Quantum bond vibrations in a C₁₆H₁₀²⁺ skeleton with one four-membered ring, two six-membered rings and one seven-membered ring

In a Su–Schrieffer–Heeger model without Coulomb terms, 14 π electrons in all, each of spin ½, move on 16 carbon atoms, bonded along 1–2–3–4–5–6–7–8–9–10–1, 3–8, 5–16–15–6, 7–14–13–12–11–9. The one-electron matrix h has −t on each of the 19 bonds, and each t is the coordinate of its own untruncated oscillator, with the potential (t − 1)²/κ and the quantum ω. In units of an unstrained bond's hopping, κ = 0.6 and ω = 0.2. Enclose the ground energy E, counted from the free oscillators' zero-point energy.

Bounds are rounded outwards (lower ones down, upper ones up), and both terms of a bond's energy are rounded so as to lower it. The tables' gaps come from the printed numbers.

At t = 1, det(x + h) = x¹⁶ − 19x¹⁴ + 141x¹² − 525x¹⁰ − 2x⁹ + 1045x⁸ + 18x⁷ − 1089x⁶ − 52x⁵ + 533x⁴ + 50x³ − 93x² − 8x + 4. The occupied Hückel levels are −2.540, −2.094, −1.781, −1.422, −1.237, −1.112, −0.462, which before rounding give −21.294. A Lewis structure that doubles 1–2, 3–8, 4–5, 6–7, 9–10, 11–12, 13–14, at t = 1.6, gives E ≤ −7·2.6 = −18.2.

At any geometry the electrons' energy is at least −tr|X| − 2μ, with X = h − μ, and tr|X| ≤ tr(A + XA⁻¹X)/2 for every matrix A > 0. That is quadratic in the t's, so H lies above a set of softened harmonic oscillators. For μ = 0 and a diagonal A, each atom adds −A/2. A bond gains −ct², with c the mean of 1/A on its two atoms, and its ground energy is −c/(1 − κc) + (ω/2)(√(1 − κc) − 1).
A = 2.2, as in McClelland's bound, gives E ≥ −16·1.1 − 19(0.625 + 0.0148) = −29.7562. Better, take A = 2 on the ten atoms with two bonds and 2.4 on the six atoms with three bonds:
six bonds of type 2–2: c = 1/2, 1 − κc = 7/10, energy −0.7143 − 0.0164
eight bonds of type 2–3: c = 11/24, 1 − κc = 29/40, energy −0.6322 − 0.0149
five bonds of type 3–3: c = 5/12, 1 − κc = 3/4, energy −0.5556 − 0.0134
So E ≥ −(10·2 + 6·2.4)/2 − 6·0.7307 − 8·0.6471 − 5·0.569 = −29.606.

From above, relaxing the bonds to t = 1 + κp, with p the bond order, moves the levels to −3.34, −2.77, −2.44, −1.91, −1.68, −1.52, −0.72, at an elastic cost of 3.735. From the unrounded levels, that determinant gives E ≤ −25.006, and mixing in states with one phonon and one electron–hole pair gives E ≤ −25.134 (20 ms). The unrounded levels' HOMO–LUMO gap goes from 0.268 to 0.474. The tables give upper minus lower bound relative to the upper bound's gain over Hückel, here 3.840. The choice A = |X|, with μ at the Fermi level, makes the inequality exact at one geometry. At the relaxed one its diagonal is 1.87, 1.76, 2.13, 1.74, 2.01, 1.85, 2.11, 2.05, 2.14, 1.76, 1.74, 1.83, 1.82, 1.76, 1.65, 1.51. The first two rows are worked above, and the last bound is a separate certificate with a full matrix A.
A | E ≥ | gap
a number | −29.7562 | 120%
by number of bonds | −29.606 | 116%
|X| with every t ≈ 1.34 | no bound: the oscillators are unstable | undefined
|X| at the relaxed geometry | no bound: the oscillators are unstable | undefined
optimized (20 ms) | −25.642 | 13%

The optimized A leaves frequencies of 0.31 to 0.87 times ω. Against the determinant it loses 0.636, 15% of that in the potential's minimum and 85% in zero-point energy, while the phonon admixture gains 0.128. Uncertified:
bonds | Hückel p | relaxed t | mean t in the lower bound
1–2 | 0.63 | 1.36 | 1.38
1–10 | 0.69 | 1.43 | 1.41
2–3 | 0.62 | 1.39 | 1.35
3–4 | 0.48 | 1.26 | 1.30
3–8 | 0.51 | 1.31 | 1.30
4–5 | 0.76 | 1.49 | 1.42
5–6 | 0.33 | 1.18 | 1.21
5–16 | 0.42 | 1.22 | 1.23
6–7 | 0.45 | 1.26 | 1.29
6–15 | 0.56 | 1.34 | 1.29
7–8 | 0.53 | 1.32 | 1.30
7–14 | 0.59 | 1.36 | 1.33
8–9 | 0.48 | 1.29 | 1.30
9–10 | 0.57 | 1.33 | 1.32
9–11 | 0.55 | 1.34 | 1.32
11–12 | 0.64 | 1.39 | 1.39
12–13 | 0.63 | 1.38 | 1.36
13–14 | 0.63 | 1.38 | 1.39
15–16 | 0.57 | 1.37 | 1.38

one change | range of relaxed t | E ≥, relaxed A | E ≥, optimized A | E ≤ | gap
ω = 0.03 | as above | unstable | −25.148 | −25.028 | 3.2%
ω = 0.3 | as above | unstable | −25.903 | −25.185 | 18%
ω = 0.5 | as above | unstable | −26.384 | −25.274 | 28%
ω = 1 | as above | unstable | −27.458 | −25.444 | 49%
κ = 0.1 | 1.03 to 1.08 | −22.056 | −22.047 | −21.938 | 17%
κ = 0.2 | 1.06 to 1.15 | −22.812 | −22.780 | −22.579 | 16%
κ = 0.3 | 1.09 to 1.23 | −23.571 | −23.504 | −23.219 | 15%
κ = 1.2 | 1.19 to 2.00 | unstable | −29.882 | −28.971 | 12%
κ = 1.5 | 1.15 to 2.34 | unstable | −32.003 | −30.911 | 11%